Quantum Max Cut on a polyhedron of 12 triangles and 3 quadrilaterals

On 11 qubits, hᵢⱼ = (1 − SWAPᵢⱼ)/2 projects on a singlet. Bound the top eigenvalue λ of Σ hᵢⱼ over the 24 edges 1–2, 1–3, 1–7, 2–3, 2–4, 2–6, 2–7, 3–4, 3–7, 3–8, 4–5, 4–11, 5–6, 5–9, 5–10, 5–11, 6–7, 6–9, 7–8, 8–9, 8–11, 9–10, 9–11, 10–11.

Bounds are rounded outwards (lower ones down, upper ones up). Percentages come from the printed bounds, and the share of λ that the matching achieves is rounded down.

Any state's score bounds λ from below. A maximum cut, {1,4,6,8,10} | {2,3,5,7,9,11}, misses 2–3, 2–7, 3–7, 5–9, 5–11, 9–11, and scores 18/2 as a product state. Singlets on the matching 1–7, 3–8, 4–11, 5–10, 6–9 leave 1/4 on the other edges, and score 5 + 19/4 = 9.75.

From above, a star of d edges has Σh ≤ (d+1)/2, so the positive parts of 2⟨h⟩ − 1 form a fractional matching. Its dual, yᵢ + yⱼ ≥ 1 with y = 1/2 on every vertex, gives λ ≤ (24 + 5.5)/2 = 14.75.

Squares of Hermitian operators are nonnegative, and expand by h² = h and {hᵢⱼ, hᵢₖ} = (hᵢⱼ + hᵢₖ − hⱼₖ)/2. Images are under the 12 symmetries generated by (3 7)(4 6)(9 11), (2 3)(5 11)(6 8) and (1 10)(2 5)(3 11)(7 9).
  (5 − 3(h₁,₂ + h₁,₃ + h₁,₇))² = 25 − 12(h₁,₂ + h₁,₃ + h₁,₇) − 4.5(h₂,₃ + h₂,₇ + h₃,₇), weight 27, 2 images
  (7 − 3(h₂,₄ + h₃,₄ + h₄,₅ + h₄,₁₁))² = 49 − 19.5(h₂,₄ + h₃,₄ + h₄,₅ + h₄,₁₁) − 4.5(h₂,₃ + h₂,₅ + h₂,₁₁ + h₃,₅ + h₃,₁₁ + h₅,₁₁), weight 8, 3 images
  (3 − 2(h₂,₃ + h₂,₄ + h₃,₄))² = 9 − 6(h₂,₃ + h₂,₄ + h₃,₄), weight 28, 6 images
The weighted sum is ≥ 0, with constant 2×27×25 + 3×8×49 + 6×28×9 = 4038. Dropping non-edges, each coefficient of −h should reach 324:
  1–2, 1–3, 1–7, 5–10, 9–10, 10–11: 27×12 = 324
  2–3, 2–7, 3–7, 5–9, 5–11, 9–11: 27×4.5 + 8×4.5 + 28×6 = 325.5
  12 edges like 2–4: 8×19.5 + 28×6 = 324
So λ ≤ 4038/324 < 12.4630.

Diagonalization certifies 11.36970 ≤ λ ≤ 11.36971. Measured from the lower end, the stars are 30% off and these squares 9.6%. At level k of a hierarchy, a semidefinite program finds the best sum of squares of degree-k polynomials in Paulis or swaps:
  Pauli level 1 (10 moments): λ ≤ 15.2197, 34% off
  swap level 1 (116 moments): λ ≤ 11.7919, 3.7% off
  Pauli level 2 (116 moments): λ ≤ 11.6729, 2.7% off
  swap level 1 plus products of two edges (675 moments, 2 s): λ ≤ 11.36974, <0.001% off

Uncertified ⟨h⟩ at swap level 1 (in brackets, the top eigenstate), for one edge of each symmetry class: 0.59 (0.64) on 1–2, 0.24 (0.06) on 2–3, 0.57 (0.60) on 2–4. The relaxation puts 17.847 on the 55 pairs within {1…11}, where a total spin ≥ 1/2 allows (11 − 1)(11 + 3)/8 = 17.5. That constraint alone gives 11.6112, closing 43% of the gap.

Total spin 11/2 scores 0. For each lower total spin S, the top eigenvalue, and its bound from swap level 1 with ⟨hS²⟩ = S(S+1)⟨h⟩ imposed:
  S = 9/2, irrep [10,1], dimension 11 − 1 = 10: x/2 ≈ 3.366, where x² − 10x + 22 = 0; bound 3.700
  S = 7/2, irrep [9,2], dimension 55 − 11 = 44: x/2 ≈ 6.572, where x⁴ − 34x³ + 396x² − 1796x + 2552 = 0; bound 6.741
  S = 5/2, irrep [8,3], dimension 165 − 55 = 110: 8.782; bound 9.037
  S = 3/2, irrep [7,4], dimension 330 − 165 = 165: 10.331; bound 10.657
  S = 1/2, irrep [6,5], dimension 462 − 330 = 132: 11.370; bound 11.612
Only S = 1/2 has a bound reaching λ.

By the printed squares alone, the matching achieves 9.75/12.4630 ≥ 78.2% of λ.